Order of two Bloch levels at M in a square lattice with plane group p4

A particle in the infinite continuum has H = −∇² + V, with

V = −0.5 C₁ − 0.2 C₂
C₁ = cos x + cos y
C₂ = cos(2x + y) + cos(x − 2y)

Lengths are in units of a/2π and energies of (2πħ/a)²/2m, for a square of side a. Reciprocal vectors G = (h, j) have integer entries, and |G|² = h² + j².

At Bloch vector k = (1/2, 1/2), sector A is odd under (x, y) → (−y, x). Sector B is even under (−y, x). Bound their lowest levels, E_A and E_B, and Δ = E_B − E_A.

Bounds are rounded outwards (lower ones down, upper ones up). Percentages, and bounds on Δ for this V, come from the printed numbers.

Term by term, V ≥ v = −(0.5×2 + 0.2×2) = −1.4.

Sector A has symmetrized waves of kinetic energy 0.5, 2.5, 2.5, …, of which nine are needed.

function | kinetic energy t | mean square
f₁ = sin(x/2) sin(y/2) | 0.5 | 1/4
f₂ = cos(3x/2 + y/2) − cos(x/2 − 3y/2) | 2.5 | 1
f₃ = cos(3x/2 − y/2) − cos(x/2 + 3y/2) | 2.5 | 1
f₄ = sin(3x/2) sin(3y/2) | 4.5 | 1/4
f₅ = cos(5x/2 + y/2) − cos(x/2 − 5y/2) | 6.5 | 1
f₆ = cos(5x/2 − y/2) − cos(x/2 + 5y/2) | 6.5 | 1
f₇ = cos(5x/2 + 3y/2) − cos(3x/2 − 5y/2) | 8.5 | 1
f₈ = cos(5x/2 − 3y/2) − cos(3x/2 + 5y/2) | 8.5 | 1
f₉ = cos(7x/2 + 3y/2) − cos(3x/2 − 7y/2) | 14.5 | 1

C₁f₁ = −f₁ − (1/4) f₂ + (1/4) f₃
C₂f₁ = −(1/4) f₂ − (1/2) f₄ + (1/4) f₅ − (1/4) f₇
Vf₁ = 0.5 f₁ + 0.175 f₂ − 0.125 f₃ + 0.1 f₄ − 0.05 f₅ + 0.05 f₇
C₁f₂ = −f₁ + (1/2) f₃ − f₄ + (1/2) f₅
C₂f₂ = −f₁ − (1/2) f₆ + (1/2) f₈ + (1/2) f₉
Vf₂ = 0.7 f₁ − 0.25 f₃ + 0.5 f₄ − 0.25 f₅ + 0.1 f₆ − 0.1 f₈ − 0.1 f₉

So f₁ has energy θ = 0.5 + 0.5 = 1, and squared couplings (after normalization) w₂ = 0.175²×4 = 0.1225, w₃ = 0.125²×4 = 0.0625, w₄ = 0.1² = 0.01, w₅ = 0.05²×4 = 0.01 and w₇ = 0.05²×4 = 0.01. Orthogonal to f₁ and f₂, H ≥ t + v ≥ 2.5 − 1.4 = 1.1. So E = 0.782 is a lower bound if the Schur complement of H − E on f₁ and f₂ is nonnegative. Each other function lowers that by at most the product of its couplings over t + v − E, which leaves 1/4 × [[a, b], [b, c]], with
a = 0.218 − 0.0625/0.318 − 0.01/2.318 − 0.01/4.318 − 0.01/6.318 ≥ 0.0132
c = 6.872 − 0.25/0.318 − 0.25/2.318 − 0.29/4.318 − 0.04/6.318 − 0.04/12.318 ≥ 5.9012
|b| = |0.7 − 0.125/0.318 − 0.05/2.318 − 0.05/4.318| ≤ 0.2738
As a > 0 and ac ≥ b², E_A ≥ 0.782. From above, f₁ + u f₂ has energy (1 + 1.4 u + 10 u²)/(1 + 4 u²), and u = −0.11 gives E_A ≤ 0.923.

Sector B starts at t = 0.5, 2.5, 2.5, …, of which nine are needed.

function | t | mean square
g₁ = cos(x/2) cos(y/2) | 0.5 | 1/4
g₂ = cos(3x/2 + y/2) + cos(x/2 − 3y/2) | 2.5 | 1
g₃ = cos(3x/2 − y/2) + cos(x/2 + 3y/2) | 2.5 | 1
g₄ = cos(3x/2) cos(3y/2) | 4.5 | 1/4
g₅ = cos(5x/2 + y/2) + cos(x/2 − 5y/2) | 6.5 | 1
g₆ = cos(5x/2 − y/2) + cos(x/2 + 5y/2) | 6.5 | 1
g₇ = cos(5x/2 + 3y/2) + cos(3x/2 − 5y/2) | 8.5 | 1
g₈ = cos(5x/2 − 3y/2) + cos(3x/2 + 5y/2) | 8.5 | 1
g₉ = cos(7x/2 + 3y/2) + cos(3x/2 − 7y/2) | 14.5 | 1

C₁g₁ = g₁ + (1/4) g₂ + (1/4) g₃
C₂g₁ = (1/4) g₂ + (1/2) g₄ + (1/4) g₅ + (1/4) g₇
Vg₁ = −0.5 g₁ − 0.175 g₂ − 0.125 g₃ − 0.1 g₄ − 0.05 g₅ − 0.05 g₇
C₁g₂ = g₁ + (1/2) g₃ + g₄ + (1/2) g₅
C₂g₂ = g₁ + (1/2) g₆ + (1/2) g₈ + (1/2) g₉
Vg₂ = −0.7 g₁ − 0.25 g₃ − 0.5 g₄ − 0.25 g₅ − 0.1 g₆ − 0.1 g₈ − 0.1 g₉

Here θ = 0.5 − 0.5 = 0, and w₂ = 0.175²×4 = 0.1225, w₃ = 0.125²×4 = 0.0625, w₄ = 0.1² = 0.01, w₅ = 0.05²×4 = 0.01 and w₇ = 0.05²×4 = 0.01. Keeping g₁ and g₂, with E = −0.125 below 2.5 − 1.4:
a = 0.125 − 0.0625/1.225 − 0.01/3.225 − 0.01/5.225 − 0.01/7.225 ≥ 0.0675
c = 10.5 − 0.25/1.225 − 0.25/3.225 − 0.29/5.225 − 0.04/7.225 − 0.04/13.225 ≥ 10.1543
|b| = |−0.7 − 0.125/1.225 − 0.05/3.225 − 0.05/5.225| ≤ 0.8272
As a > 0 and ac ≥ b², E_B ≥ −0.125. From above, g₁ + u g₂ has energy (−1.4 u + 10 u²)/(1 + 4 u²), and u = 0.069 gives E_B ≤ −0.048.

So far −1.048 ≤ Δ ≤ −0.83, which already puts B lower. Now let P project on a sector's n functions of least kinetic energy, listed above or not. Ritz's upper bound ignores the rest. Schur's lower bound keeps the couplings to them, but lowers V to −1.4 among them. Aronszajn's lowers W = V + 1.4 ≥ 0 to WP(PWP)⁻¹PW, and also bounds the second level, which Temple's inequality needs.

sector | n | Ritz (upper) | Schur | Aronszajn | Temple | (upper − best lower)/splitting | time
A | 1 | 1.00 | 0.61 | 0.65 | −1.16 | 35% | 4 ms
A | 3 | 0.9017 | 0.8987 | 0.8987 | 0.8907 | 0.30% | 5 ms
A | 8 | 0.899491 | 0.899413 | 0.899414 | 0.898886 | 0.0078% | 6 ms
A | 19 | 0.89942348 | 0.89942341 | 0.89942341 | 0.89942232 | 7.1×10⁻⁶% | 6 ms
B | 1 | 0.00 | −0.16 | −0.14 | −0.20 | 14% | 4 ms
B | 3 | −0.081 | −0.096 | −0.095 | −0.108 | 1.4% | 6 ms
B | 8 | −0.092352 | −0.092438 | −0.092435 | −0.092805 | 0.0084% | 7 ms
B | 19 | −0.09243023 | −0.09243032 | −0.09243032 | −0.09243124 | 9.1×10⁻⁶% | 6 ms

Hence −0.99185380 ≤ Δ ≤ −0.99185364, and B is lower. Among all the levels at this k (uncertified), E_A is band 4 and E_B is band 1.

First-order perturbation theory gives Δ = −1. Second order gives 1 − 0.185/2 − 0.01/4 − 0.01/6 − 0.01/8 ≈ 0.9021 for A, which is provably too high, by about 0.27% of |Δ|. For B it gives 0 − 0.185/2 − 0.01/4 − 0.01/6 − 0.01/8 ≈ −0.0979, which is provably too low, by about 0.55% of |Δ|.

By Hellmann–Feynman, ⟨C⟩ is a level's slope in that term's amplitude. The means in the converged states are uncertified, and the last column is proved.

term | mean in f₁ | in state A | in g₁ | in state B | Δ without the term
C₁ | −1 | −0.68 | 1 | 1.26 | [−0.000001, 0.000001]
C₂ | 0 | 0.21 | 0 | 0.24 | [−0.985, −0.984]